Bounds on the charge gap of an acyclic C₁₄H₁₆ non-Kekulé diradical in the Hubbard model

The molecule is C₁₄H₁₆, with the SMILES [CH2]C(=C)C([CH2])=C(C=C)C=C(C=C)C=C. Its 14 carbons, numbered in that order, have one π orbital each, and the 13 bonds are 1–2–3, 4–5, 6–7–8, 9–10–11–12, 13–14, 2–4, 4–6, 6–9 and 10–13. The Hamiltonian is H = −t Σ hᵢⱼ + U Σ nᵢ↑nᵢ↓, where hᵢⱼ = Σσ (c†ᵢσ cⱼσ + h.c.) hops along a bond. Here t = 1 and U = 1.5, so energies are in units of t.

E(N) is the lowest energy of this finite lattice model with N π electrons and any spin. We bound Δ = E(15) + E(13) − 2E(14), the model's ionization energy less its electron affinity.

Bounds are rounded outwards (lower ones down, upper ones up). Differences and percentages come from the printed numbers.

The Hückel levels are ±2.2420, ±1.9055, ±1.4836, ±1, ±0.8574, ±0.6374 and 0 (twice), so 14 free electrons leave an open shell, with two in the two orbitals at 0. The graph is bipartite, so particle–hole symmetry gives E(15) = E(13) + 1.5.

energy | N = 13 | N = 14 | N = 15 | second difference
free electrons | −16.2518 | −16.2518 | −16.2518 | 0.0000
least interaction energy | 0 | 0 | 1.5 | 1.5
best determinant found (upper bounds) | −11.934 | −11.362 | −10.434 | 0.356
matrix-product state (upper bounds) | −12.514 | −11.925 | −11.014 | 0.322

To prove Δ > 0, lower bounds on E(13) and E(15) must add up to more than 2×(−11.925) = −23.850. For each N we minimize ⟨H⟩ over moments for which ⟨A†B⟩ is a positive semidefinite matrix and ⟨A†(Σnᵢ − N)⟩ = 0, averaging over the four permutations of the atoms that preserve H, and verify the dual solution in interval arithmetic. For N = 13 and 15 every multiplet has a member with total Sᶻ = ½, so that is fixed too. Rung 0 draws A and B from 1, cᵢσ, nᵢ, nᵢ↑nᵢ↓, cᵢ↑cᵢ↓ and the spins Sᵢ, and each later rung adds a family, all together with adjoints, spin-rotated images and i ↔ j.

rung | added | most moments | seconds | E(13) ≥ | E(14) ≥ | E(15) ≥ | Δ ≥ | Δ ≤
0 | – | 791 | 1.6 | −16.252 | −16.252 | −14.752 | −7.154 | 8.976
1 | nᵢ↓cᵢ↑ on the 14 atoms | 1139 | 2.5 | −12.981 | −12.478 | −11.481 | −0.612 | 1.428
2 | Sᶻᵢcⱼ↑ + S⁻ᵢcⱼ↓ on the 13 bonds | 2298 | 14 | −12.720 | −12.158 | −11.220 | −0.090 | 0.788
3 | c†ᵢσ cⱼσ′ and cᵢσ cⱼσ′ on the 13 bonds | 3883 | 62 | −12.696 | −12.121 | −11.196 | −0.042 | 0.714

No rung decides the sign of Δ, which the trial states put at 0.322. The last brackets on the three energies are 0.182, 0.196 and 0.182 wide, which makes that on Δ 0.756 wide, or 235% of the trial states' |Δ|.

Rung 2 gives these bounds when it is told less about the sector.

rung 2 with | E(13) ≥ | E(14) ≥ | E(15) ≥ | Δ ≥ | Δ ≤
no condition on Sᶻ | −12.768 | −12.158 | −11.268 | −0.186 | 0.788
only ⟨Σnᵢ⟩ = N | −12.768 | −12.158 | −11.268 | −0.186 | 0.788

These are some of the last rung's uncertified moments, with the symmetry-averaged trial states' in brackets.

moment | N = 13 | N = 14 | N = 15
⟨n₁⟩ | 0.936 (0.993) | 1.000 (1.000) | 1.064 (1.007)
⟨n₂⟩ | 0.965 (0.998) | 1.000 (1.000) | 1.035 (1.002)
⟨n₄⟩ | 0.952 (0.962) | 1.000 (1.000) | 1.048 (1.038)
⟨n₅⟩ | 0.895 (0.887) | 1.000 (1.000) | 1.105 (1.113)
⟨n₆⟩ | 0.887 (0.846) | 1.000 (1.000) | 1.113 (1.154)
⟨n₇⟩ | 0.959 (0.960) | 1.000 (1.000) | 1.041 (1.040)
⟨n₈⟩ | 0.912 (0.883) | 1.000 (1.000) | 1.088 (1.117)
Σ⟨nᵢ↑nᵢ↓⟩ | 1.919 (2.084) | 2.309 (2.443) | 2.918 (3.084)

For other values of U rung 2 gives:

U | E(13) | E(14) | E(15) | Δ ≥ | trial Δ | Δ ≤
1 | [−13.738, −13.622] | [−13.369, −13.217] | [−12.738, −12.622] | −0.042 | 0.190 | 0.494
2 | [−11.836, −11.535] | [−11.089, −10.773] | [−9.836, −9.535] | −0.126 | 0.476 | 1.108
4 | [−9.323, −8.682] | [−7.948, −7.409] | [−5.323, −4.682] | 0.172 | 1.454 | 2.532
8 | [−6.876, −5.967] | [−4.808, −4.253] | [1.124, 2.033] | 2.754 | 4.572 | 5.682
16 | [−5.136, −4.184] | [−2.572, −2.218] | [10.864, 11.816] | 10.164 | 12.068 | 12.776